The two lowest ³S levels of charges −1, −1, +4/3 with masses 1, 1, ∞, by a spectral homotopy

Particles 1, 2 and 3 have charges −1, −1, +4/3 and masses 1, 1, ∞, and move in continuous space. The first two are identical, with spin ½. With ħ = 1,
H = p₁²/2 + p₂²/2 − 4/(3r₁) − 4/(3r₂) + 1/r₁₂,
where r₁ and r₂ are measured from particle 3.
The ³S sector has L = 0, even parity and antisymmetry in the positions of 1 and 2. Its continuum starts at E∞ = −8/9, the 1s energy of the pair (1, 3). Enclose its lowest levels E₁ ≤ E₂, relative to the binding energies Bₖ = E∞ − Eₖ, taking the bound on E₃ from a homotopy.

Bounds and the final ranges are rounded outwards (lower ends down, upper ends up), but Ritz values along the path to the nearest. Gaps, shortfalls and margins come from the printed numbers, unless stated otherwise.

The start. Dropping 1/r₁₂ leaves the hydrogenic H(0), whose lowest ³S levels are at least −1.111112 (1s2s), −0.987655 (1s3s), −0.944445 (1s4s), −0.924445 (1s5s), −0.913581 (1s6s), −0.907030 (1s7s), −0.902778 (1s8s), −0.899863 (1s9s), −0.897778 (1s10s) and −0.896236 (1s11s).

The homotopy. H(t) = H(0) + t × 1/r₁₂ increases with t, so a lower bound on a level holds for all later t. Each step picks a t at which level j is still under the known bound ρ on level j + 1, and bounds level j by Temple's inequality, Eⱼ ≥ ⟨H⟩ − σ²/(ρ − ⟨H⟩), for a function of 107 terms with variance σ². It starts from H(0)'s level 10, and rounds each bound down:
t | known | ⟨H(t)⟩ | σ² | new
0.125 | E₁₀ ≥ −0.896236 | −0.8962545 | 1.22e-9 | E₉ ≥ −0.896321
0.24 | E₉ ≥ −0.896321 | −0.8964160 | 3.70e-9 | E₈ ≥ −0.896455
0.36 | E₈ ≥ −0.896455 | −0.8965566 | 6.51e-9 | E₇ ≥ −0.896621
0.48 | E₇ ≥ −0.896621 | −0.8967551 | 8.86e-9 | E₆ ≥ −0.896822
0.605 | E₆ ≥ −0.896822 | −0.8969461 | 1.026e-8 | E₅ ≥ −0.897029
0.735 | E₅ ≥ −0.897029 | −0.8971324 | 1.06e-8 | E₄ ≥ −0.897235
0.87 | E₄ ≥ −0.897235 | −0.8973286 | 1.06e-8 | E₃ ≥ −0.897442
So the index falls from 10 to 3, and that level's Ritz value at t = 1 is −0.893528.

The lowest Ritz values along the path, in the homotopy's space of 107 terms:
t | E₁ | E₂ | E₃ | E₄ | E₅
0 | −1.111111 | −0.987654 | −0.944444 | −0.924444 | −0.913580
0.25 | −1.051497 | −0.958463 | −0.927359 | −0.913267 | −0.905709
0.5 | −0.998291 | −0.933521 | −0.913043 | −0.904007 | −0.899236
0.75 | −0.952330 | −0.913179 | −0.901665 | −0.896757 | −0.894217
1 | −0.915274 | −0.898079 | −0.893528 | −0.891680 | −0.890747

Temple and Lehmann. Take the bound on E₃ as ρ = −0.897442. No level lies between E₂ and ρ, so (H − E₂)(H + 0.897442) ≥ 0. Any ψ with ⟨H⟩ < −0.897442 and variance σ² then gives E₂ ≥ ⟨H⟩ − σ²/(−0.897442 − ⟨H⟩). Temple's bound uses the second Rayleigh–Ritz function, and Lehmann's the function that maximizes the right-hand side, among
ψ = P(Ω) exp(−1.33r₁ − 0.23r₂) + P(Ω − 2) exp(−1.5r₁ − 1.5r₂) − (1 ↔ 2),
where each P(n) is any polynomial of degree n in r₁, r₂, r₁₂ (absent for n < 0). For φ = exp(−1.33r₁ − 0.23r₂), with θᵢ the angle at particle i,
Hφ/φ ≈ −0.9109 − 0.00333/r₁ − 1.10/r₂ + 1/r₁₂,
[H, r₁₂]φ/φ ≈ −2/r₁₂ + 1.33 cos θ₁ + 0.23 cos θ₂,
so a factor 1 + 0.5r₁₂ cancels φ's pole at r₁₂ = 0. In ψ the exchange term adds a node there, which changes that factor to 1 + 0.25r₁₂. The table gives the Ritz upper bound, that function's variance, the two lower bounds, and the gap from Lehmann to Ritz.
Ω | terms | Ritz | σ² | Temple | Lehmann | gap/B₂ | seconds
1 | 4 | −0.8328 | 0.0673 | – | – | – | 0.01
2 | 10 | −0.8951 | 4.83e-4 | – | – | – | 0.01
3 | 21 | −0.897506 | 2.75e-4 | −5.2 | −0.916 | 2.0 | 0.04
4 | 38 | −0.897995 | 6.07e-5 | −1.01 | −0.9023 | 0.47 | 0.09
5 | 63 | −0.898067 | 1.42e-5 | −0.921 | −0.89850 | 0.047 | 0.3
6 | 97 | −0.898078 | 1.70e-6 | −0.9008 | −0.898132 | 0.0059 | 0.5
7 | 142 | −0.8980792 | 2.46e-7 | −0.89847 | −0.8980854 | 6.7e-4 | 1
8 | 199 | −0.89807938 | 2.16e-8 | −0.898114 | −0.89808000 | 6.7e-5 | 2
Up to Ω = 2 the Ritz value exceeds −0.897442, so no lower bound is given. Interval arithmetic certifies −0.89808000 ≤ E₂ ≤ −0.89807938, and the upper bound gives the scale B₂ ≈ 0.009190.

Where the slack in E₂ is. By quadrature, each range of the larger distance holds these shares of the Ritz function's probability and variance:
max(r₁, r₂) | probability at Ω = 6 | σ² at Ω = 3 | σ² at Ω = 6
below 0.4 | < 0.1% | 7.5% | 25.8%
0.4 to 3 | 0.3% | 74.0% | 62.2%
3 to 30 | 63.0% | 17.5% | 8.7%
30 to 70 | 36.7% | 1.0% | 3.2%
above 70 | < 0.1% | < 0.1% | 0.1%

Level 1. The lower bound on E₂, rounded down, now serves as ρ = −0.8981, with
ψ = P(Ω) exp(−1.33r₁ − 0.34r₂) + P(Ω − 2) exp(−1.5r₁ − 1.5r₂) − (1 ↔ 2). Its first term has Hφ/φ ≈ −0.94225 − 0.00333/r₁ − 0.993/r₂ + 1/r₁₂.
Ω | terms | Ritz | σ² | Temple | Lehmann | gap/B₁ | seconds
0 | 1 | −0.863 | 0.0599 | – | – | – | 0.01
1 | 4 | −0.91405 | 5.73e-4 | −0.950 | −0.931 | 0.64 | 0.01
2 | 10 | −0.91512 | 1.185e-4 | −0.9221 | −0.9165 | 0.052 | 0.01
3 | 21 | −0.91526 | 2.18e-5 | −0.9166 | −0.91552 | 0.0099 | 0.04
4 | 38 | −0.915273 | 1.12e-6 | −0.915339 | −0.915306 | 0.0013 | 0.08
6 | 97 | −0.9152737726 | 1.765e-8 | −0.9152749 | −0.91527431 | 2.0e-5 | 0.4
8 | 199 | −0.9152737739 | 4.79e-10 | −0.915273802 | −0.915273790 | 6.1e-7 | 2
Up to Ω = 0 the Ritz value exceeds −0.8981, so no lower bound is given. At Ω = 2, by the unrounded values, Lehmann gives up about 1.6e-4 in ⟨H⟩ to cut σ² from 1.185e-4 to 2.52e-5. So −0.915273790 ≤ E₁ ≤ −0.9152737739, and the upper bound gives the scale B₁ ≈ 0.02638.

A certificate of 8 terms:
ψ = (r₂ + 0.512r₁₂ + 0.19r₂² − 0.164r₁r₂ + 0.156r₁r₁₂ − 0.0205r₁₂²) exp(−1.33r₁ − 0.34r₂) + (−0.928r₂ − 0.667r₂r₁₂) exp(−1.5r₁ − 1.5r₂) − (1 ↔ 2)
has ⟨H⟩ ≈ −0.91506 and σ² ≈ 2.23e-5. Subtracting 2.23e-5/0.01696 gives E₁ ≥ −0.9164, which is 0.043 B₁ short of the upper bound. Refitting without each term in turn, with unrounded coefficients, multiplies the shortfall by 9.0, 6.8, 20, 6.2, 5.6, 2.3, 2.4, 2.2.

Uncertified moments of three trial functions for E₁, where a cusp is the mean logarithmic slope of ψ at contact:
function | Ritz, Ω = 2 | Lehmann, Ω = 2 | Ritz, Ω = 8
⟨r₁⟩ = ⟨r₂⟩ | 5.167 | 4.941 | 5.374
⟨r₁₂⟩ | 9.312 | 8.867 | 9.722
⟨1/r₁₂⟩ | 0.1292 | 0.1353 | 0.1264
cusp in r₁ (Kato's value: −4/3) | −1.332 | −1.333 | −1.333

What the starting level buys:
start at t = 0 | steps in t | E₃ ≥ | margin over E₂'s upper bound, in B₂
E₃ ≥ −0.944445 | none | −0.944445 | too low
E₄ ≥ −0.924445 | 0.295 | −0.92492 | too low
E₅ ≥ −0.913581 | 0.24, 0.48 | −0.914321 | too low
E₆ ≥ −0.90703 | 0.2, 0.4, 0.605 | −0.908006 | too low
E₇ ≥ −0.902778 | 0.175, 0.345, 0.52, 0.7 | −0.903812 | too low
E₈ ≥ −0.899863 | 0.15, 0.3, 0.455, 0.61, 0.77 | −0.901028 | too low
E₉ ≥ −0.897778 | 0.135, 0.27, 0.405, 0.54, 0.68, 0.825 | −0.898944 | too low
E₁₀ ≥ −0.896236 | 0.125, 0.24, 0.36, 0.48, 0.605, 0.735, 0.87 | −0.897442 | 0.069
For comparison, Bazley's method, which replaces 1/r₁₂ by the inverse of the matrix of r₁₂ on 10 hydrogenic states, gives E₃ ≥ −0.895062, a margin of 0.33 B₂.

What follows. Far out, the outer particle feels −1/(3r), so B = 1/(18ν²) defines an effective quantum number ν. The last 2 columns show how far each lower bound falls short of the best upper one, divided by that level's scale.
k | Bₖ | ν | H(0) | Lehmann
1 | 0.0263848850 to 0.0263849012 | 1.451 to 1.452 | 7.4 | 6.1e-7
2 | 0.00919049 to 0.00919112 | 2.458 to 2.459 | 9.7 | 6.7e-5